3 to 30 fermions held together by gravity in two dimensions

N identical fermions move in the two-dimensional continuum at zero total momentum, with H = Σpᵢ²/2m + Σv(rᵢⱼ) over all pairs and v(r) = −1/r. Units are ħ = m = 1. They have two spin states. Bound the bottom E of the spectrum when these hold 2 + 1, 3 + 3, 7 + 7 or 15 + 15 particles.

Bounds are rounded outwards (lower ones down, upper ones up), with each boson energy in the summary rounded up; error margins can move even an exact value by one in its last digit. Gaps come from the printed numbers.

Pairs. At zero total momentum H is the sum over pairs of ap² + v with a = 2/N (Hall–Post), so an even pair is above that operator's lowest even level, and an odd pair above its lowest odd one (0 if there is none). Even pairs outnumber odd ones by at most Σ(column − row) over the Young diagram whose columns are the spin populations.
Stars. H is also half the sum, over each choice of a central particle, of the others moving independently around it in ap² + v with a = 1/(N − 1) (Lévy-Leblond). They must fill its levels by Pauli's rule. Let Fₙ be the sum of the lowest n states; labels such as 1p count the levels within a partial wave. A spin state with n particles then contributes [(N − n)Fₙ + nFₙ₋₁]/2.
Upper bounds come from determinants of oscillator orbitals, the lowest being exp(−r²/2s), filled in the order x, y, xx, xy, …. With Q quanta, their internal kinetic energy is (Q + (N − 1))/2s, and their potential energy is a sum of Talmi integrals Iₖ, the means of v in the densities r²ᵏ exp(−r²/2s). As v is concave in r², any tangent α + λr² lies above it, and that solvable problem bounds E from the same side (envelope theory).

N = 2 + 1. At a = 2/3 the even and odd levels are −3/2 and −1/6. The diagram gives 0, so on average at least 1.5 of the 3 pairs are odd, and E ≥ 1.5 × (−3/2) + 1.5 × (−1/6) ≥ −2.500. At a = 1/2 the lowest states are at or above −2 (1s) and −2/9 (2s), so E ≥ 0.5 F₂ + 2 F₁ = 0.5 × (−20/9) + 2 × (−2) ≥ −5.112. The determinant has Q = 1 and ⟨H⟩ = 1.5/s + (3/2)I₀ + (3/2)I₁. At s = 1.13, I₀, I₁, … ≈ −1.179, −0.5895, so ⟨H⟩ ≈ 1.3274 − 2.6528 and E ≤ −1.325. The tangent at r = 3 has α ≈ −0.5000 and λ ≈ 0.01852, so E ≤ 3α + 3√(6λ) ≤ −0.499.

N = 3 + 3. At a = 1/3 the even and odd levels are −3 and −1/3. The diagram gives −3, so at least 9 of the 15 pairs are odd, and E ≥ 6 × (−3) + 9 × (−1/3) ≥ −21.00. At a = 1/5 the lowest states are at or above −5 (1s) and −5/9 (2s, 1p ×2), so E ≥ 3 F₃ + 3 F₂ = 3 × (−55/9) + 3 × (−50/9) ≥ −35.00. The determinant has Q = 4 and ⟨H⟩ = 4.5/s + 5I₀ + 8I₁ + 2I₂. At s = 0.542, I₀, I₁, … ≈ −1.7024, −0.85120, −0.63840, so ⟨H⟩ ≈ 8.303 − 16.598 and E ≤ −8.29. The tangent at r = 2.16 has α ≈ −0.6944 and λ ≈ 0.04961, so E ≤ 15α + 9√(12λ) ≤ −3.47.

N = 7 + 7. At a = 1/7 the even and odd levels are −7 and −7/9. The diagram gives −35, so at least 63 of the 91 pairs are odd, and E ≥ 28 × (−7) + 63 × (−7/9) ≥ −245.0. At a = 1/13 the lowest states are at or above −13 (1s), −13/9 (2s, 1p ×2) and −13/25 (3s, 2p ×2), so E ≥ 7 F₇ + 7 F₆ = 7 × (−1417/75) + 7 × (−1378/75) ≥ −260.9. The determinant has Q = 22 and ⟨H⟩ ≈ 17.5/s − 60.84/√s. At s = 0.331, ⟨H⟩ ≈ 52.9 − 105.7 and E ≤ −52.8. The tangent at r = 2.07 has α ≈ −0.7246 and λ ≈ 0.05637, so E ≤ 91α + 35√(28λ) ≤ −21.9.

N = 15 + 15. At a = 1/15 the even and odd levels are −15 and −5/3. The diagram gives −195, so at least 315 of the 435 pairs are odd, and E ≥ 120 × (−15) + 315 × (−5/3) ≥ −2325. At a = 1/29 the lowest states are at or above −29 (1s), −29/9 (2s, 1p ×2), −29/25 (3s, 2p ×2, 1d ×2) and −29/49 (4s, 3p ×2, 2d ×2, 1f ×2), so E ≥ 15 F₁₅ + 15 F₁₄ = 15 × (−35293/735) + 15 × (−34858/735) ≥ −1432. The determinant has Q = 80 and ⟨H⟩ ≈ 54.5/s − 247.5/√s. At s = 0.194, ⟨H⟩ ≈ 281 − 562 and E ≤ −281. The tangent at r = 1.88 has α ≈ −0.7979 and λ ≈ 0.07525, so E ≤ 435α + 109√(60λ) ≤ −115.

Summary. The first bound puts every pair in the even level. The gap is between the best lower bound and the upper one, relative to the size of the lower bound.
N | no Pauli rule | parity | stars | upper bound | gap
2 + 1 | −4.500 | −2.500 | −5.112 | −1.325 | 47% (parity)
3 + 3 | −45.00 | −21.00 | −35.00 | −8.29 | 61% (parity)
7 + 7 | −637.0 | −245.0 | −260.9 | −52.8 | 78% (parity)
15 + 15 | −6525 | −2325 | −1432 | −281 | 80% (stars)
Subtracting the energy of a Gaussian state of as many bosons proves that antisymmetry costs at least −2.500 + 3.534 = 1.034 for N = 3, −21.00 + 35.34 = 14.34 for N = 6, −245.0 + 500.2 = 255.2 for N = 14 and −1432 + 5124 = 3692 for N = 30.